Ten quantum particles joined as a tree with four leaves: bounds from springs

Ten distinguishable particles of mass 1 move in the one-dimensional continuum at zero total momentum. They are bonded along 1–2, 1–3, 2–6, 2–10, 3–4, 4–5, 6–7, 7–8, 7–9, and H = Σpᵢ²/2mᵢ + Σ_bonds v(r), with ħ = 1. Bound the ground-state energy E for v = √r and v = r.

Bounds are rounded outwards (lower ones down, upper ones up), and the constants in their formulas in the safe direction. Percentages come from the printed numbers.

If the kinetic energy is at least Σap², with each p conjugate to its bond, then E is at least the sum of the lowest levels e(a) of ap² + v. The naive split divides each particle's 1/2m equally among its bonds. Any springs kr²/2 on the bonds give a split that wastes nothing: if their ground state has ⟨r²⟩ = (1/2)D on a bond, then a = kD²/2 and p = Σₗ⟨rₗ·r⟩pₗ/⟨r²⟩ (optimized Hall–Post). In the tables D, a and e are rounded down in turn, and sums count each bond of a row. For k = 1 the normal modes' z = ω² solve (z − 1)²(z⁷ − 16z⁶ + 101z⁵ − 318z⁴ + 518z³ − 406z² + 122z − 10) = 0, and are 0.129, 0.392, 1, 1, 1.52, 2.22, 3.34, 3.90, 4.49, so Σω = ΣD ≈ 11.63.
bonds | naive a | D | a
1–2 | 1/4 + 1/6 = 5/12 | 1.24080 | 0.76979
1–3 | 1/4 + 1/4 = 1/2 | 1.27804 | 0.81669
2–6 | 1/6 + 1/4 = 5/12 | 1.23741 | 0.76559
2–10 | 1/6 + 1/2 = 2/3 | 1.32454 | 0.87720
3–4 | 1/4 + 1/4 = 1/2 | 1.29265 | 0.83547
4–5 | 1/4 + 1/2 = 3/4 | 1.35799 | 0.92206
6–7 | 1/4 + 1/6 = 5/12 | 1.24459 | 0.77450
7–8, 7–9 | 1/6 + 1/2 = 2/3 | 1.32792 | 0.88168

For v = √r, scaling gives e(a) ≥ 1.05961 a^(1/5). The best springs obey k ∝ 1/D^(3/4), solved by iteration (0.1 s) and rounded.
bond | naive e | e at k = 1 | tuned k | D | a | e
1–2 | 0.8894 | 1.00558 | 1 | 1.24423 | 0.77405 | 1.00669
1–3 | 0.9224 | 1.01755 | 0.96 | 1.30320 | 0.81519 | 1.01718
2–6 | 0.8894 | 1.00448 | 1 | 1.23982 | 0.76857 | 1.00527
2–10 | 0.9770 | 1.03220 | 0.93 | 1.37019 | 0.87300 | 1.03121
3–4 | 0.9224 | 1.02219 | 0.95 | 1.32719 | 0.83668 | 1.02248
4–5 | 1.0003 | 1.04255 | 0.9 | 1.42950 | 0.91956 | 1.04198
6–7 | 0.8894 | 1.00681 | 0.99 | 1.25375 | 0.77808 | 1.00774
7–8 (×2) | 0.9770 | 1.03325 | 0.92 | 1.38255 | 0.87926 | 1.03268
Summing over bonds gives E ≥ 8.4443 (naive), 9.19786 (k = 1) and 9.19791 (tuned k). Parabolas α + 0.586 kr²/2 that touch v lie above it, so envelope theory gives Σα + (1/2)Σω ≤ 6.5096 + 5.6710 × √0.586, and E ≤ 10.8508. A Gaussian with variances sD has ⟨H⟩ ≤ 1.4178/s + 7.9385 s^(1/4), so E ≤ 9.2777 at s = 0.764. Write it as exp(−ρ²/4s). Any function of this hyperradius ρ sees at most −0.63014∇² + 4.6815 √ρ in 9 dimensions, the operator that reproduces those terms, so E ≤ 9.2614. On a tree, a product of two-body ground states has no cross terms, so E ≤ 9 e(1) ≤ 9.5366, as e(1) ≤ 1.05962.
Thus 9.19791 ≤ E ≤ 9.2614. Relative to the best upper bound, the three splits fall short by 8.8%, 0.69% and 0.69%, and the envelope misses by 17%. Tuning the springs closes under 1% of the gap left at k = 1.

For v = r, scaling gives e(a) ≥ 1.01879 a^(1/3). The best springs obey k ∝ 1/√D, solved by iteration (0.1 s) and rounded.
bond | naive e | e at k = 1 | tuned k | D | a | e
1–2 | 0.7609 | 0.93370 | 1 | 1.24262 | 0.77205 | 0.93461
1–3 | 0.8086 | 0.95229 | 0.98 | 1.29064 | 0.81621 | 0.95210
2–6 | 0.7609 | 0.93200 | 1 | 1.23850 | 0.76694 | 0.93254
2–10 | 0.8899 | 0.97525 | 0.96 | 1.35002 | 0.87482 | 0.97437
3–4 | 0.8086 | 0.95953 | 0.97 | 1.31289 | 0.83598 | 0.95973
4–5 | 0.9256 | 0.99160 | 0.94 | 1.39955 | 0.92060 | 0.99107
6–7 | 0.7609 | 0.93560 | 1 | 1.24646 | 0.77683 | 0.93654
7–8 (×2) | 0.8899 | 0.97691 | 0.96 | 1.35429 | 0.88036 | 0.97642
Summing over bonds gives E ≥ 7.4952 (naive), 8.63379 (k = 1) and 8.63380 (tuned k). Parabolas α + 1.37 kr²/2 that touch v lie above it, so envelope theory gives Σα + (1/2)Σω ≤ 3.3724 + 5.7389 × √1.37, and E ≤ 10.0897. A Gaussian with variances sD has ⟨H⟩ ≤ 1.4348/s + 8.2170 √s, so E ≤ 8.6798 at s = 0.496. Functions of its hyperradius see at most −0.63769∇² + 2.8160 ρ in 9 dimensions, so E ≤ 8.6696. On a tree, a product of two-body ground states has no cross terms, so E ≤ 9 e(1) ≤ 9.1692, as e(1) ≤ 1.0188.
Thus 8.63380 ≤ E ≤ 8.6696. Relative to the best upper bound, the three splits fall short by 14%, 0.41% and 0.41%, and the envelope misses by 16%. Tuning the springs closes under 1% of the gap left at k = 1.